8 repelling beads joined by 13 springs

Classical beads a to h move in a plane. Each of the springs ab, ac, ad, bc, be, bh, cd, de, ef, eg, fg, fh, gh has the energy r²/2, and each of the 28 pairs of beads adds −ln r, r being their distance. Springs can cross. Enclose the lowest energy E₀.

Bounds are rounded outwards (lower ones down, upper ones up), the best c down, and energies in other dimensions up. Unless stated otherwise, gaps come from the printed bounds, and shares of the gap are rounded so that they add up.

For any w > 0, −ln r ≥ m(w) − wr²/2 with m = (1 + ln w)/2, and equality at w = 1/r². Giving each pair a weight w leaves Σ m(w) plus a quadratic form in the positions, with the matrix Ω = L − L(w), where L is the springs' graph Laplacian and L(w) that of the weights. So Ω ⪰ 0 proves E₀ ≥ Σ m(w).

Equal weights. The degrees are 3, 4, 3, 3, 4, 3, 3, 3, and det(λ − L) = λ(λ − 4)⁴(λ³ − 10λ² + 26λ − 16). Its lowest nonzero root, 0.8972, must cover the eigenvalue 8w of L(w), so w = 0.1121 (rounded down) and E₀ ≥ −16.64.

Paths. There are 13, 10, 5 pairs at graph distances D = 1, 2, 3. Try w = c/D². By Cauchy–Schwarz a pair's r² is at most D times the sum of r² along a shortest path, so it loads each spring there by c/D, shared equally among such paths. The loads, divided by c, are
bh de: 1 + (10/3)/2 + (29/15)/3 = 3.3111
be: 1 + (8/3)/2 + (23/15)/3 = 2.8444
ab bc ef eg: 1 + (11/6)/2 + (23/15)/3 = 2.4278
ad cd fh gh: 1 + (5/6)/2 + (13/15)/3 = 1.7056
ac fg: 1
Loads up to 1 keep Ω ⪰ 0, so c ≈ 0.3020. The unrounded c gives m ≈ −0.0986, −0.7918, −1.1973 and E₀ ≥ −15.19. Testing Ω directly allows c = 0.407, for −11.01.

Free weights. E is convex in the Gram matrix of the beads, so its minimum in 7 dimensions is easy to find, and its unrounded distances give the best w, here rounded down.
pairs | D | r | w | m | r in 2D
ab bc ef eg | 1 | 1.600 | 0.39 | 0.0292 | 1.39–1.83
ac fg | 1 | 0.881 | 1.28 | 0.6234 | 0.80
ad cd fh gh | 1 | 1.189 | 0.707 | 0.3266 | 1.02–1.36
be | 1 | 1.479 | 0.457 | 0.1085 | 1.48
bh de | 1 | 2.046 | 0.238 | −0.2177 | 2.02
ae bf bg ce | 2 | 2.739 | 0.133 | −0.5087 | 2.74–2.89
ah ch df dg | 2 | 3.609 | 0.0767 | −0.7839 | 3.40–3.83
bd eh | 2 | 1.541 | 0.421 | 0.0674 | 1.44
af ag cf cg | 3 | 4.189 | 0.0569 | −0.9332 | 4.08–4.61
dh | 3 | 3.306 | 0.0914 | −0.6963 | 3.18
Ω has the diagonal 0.3, 1.838, 0.3, 0.682, 1.838, 0.3, 0.3, 0.682, and exact elimination finds only the positive pivots 0.300, 0.596, 0.04, 0.317, 0.01, 0.01, 0.004. So E₀ ≥ −7.13. Weights of 14 digits (<0.01 s) give −7.10, and with the best of 150 descents in 2D,
−7.10 ≤ E₀ ≤ −6.86.

Relative to the spring energy, which the virial theorem fixes at 14, the gap is 70% with equal weights, 60% with paths, 30% with the best c and 1.7% with free weights. The relaxed optimum spans 4 dimensions (numerically), with Σx² = 22.0, 1.73, 0.388, 0.388 along its principal axes. The trial has Σx² = 23.0, 2.08. Of the gap, from unrounded values, 1.8% is the quadratic form Ω, and the tangents lose 98.2%, led by the rows of ad (37.4%), ab (34.3%) and ac (7.8%). The best energies found in 1D (−5.30) and in 3D (−7.09) obey the same bound.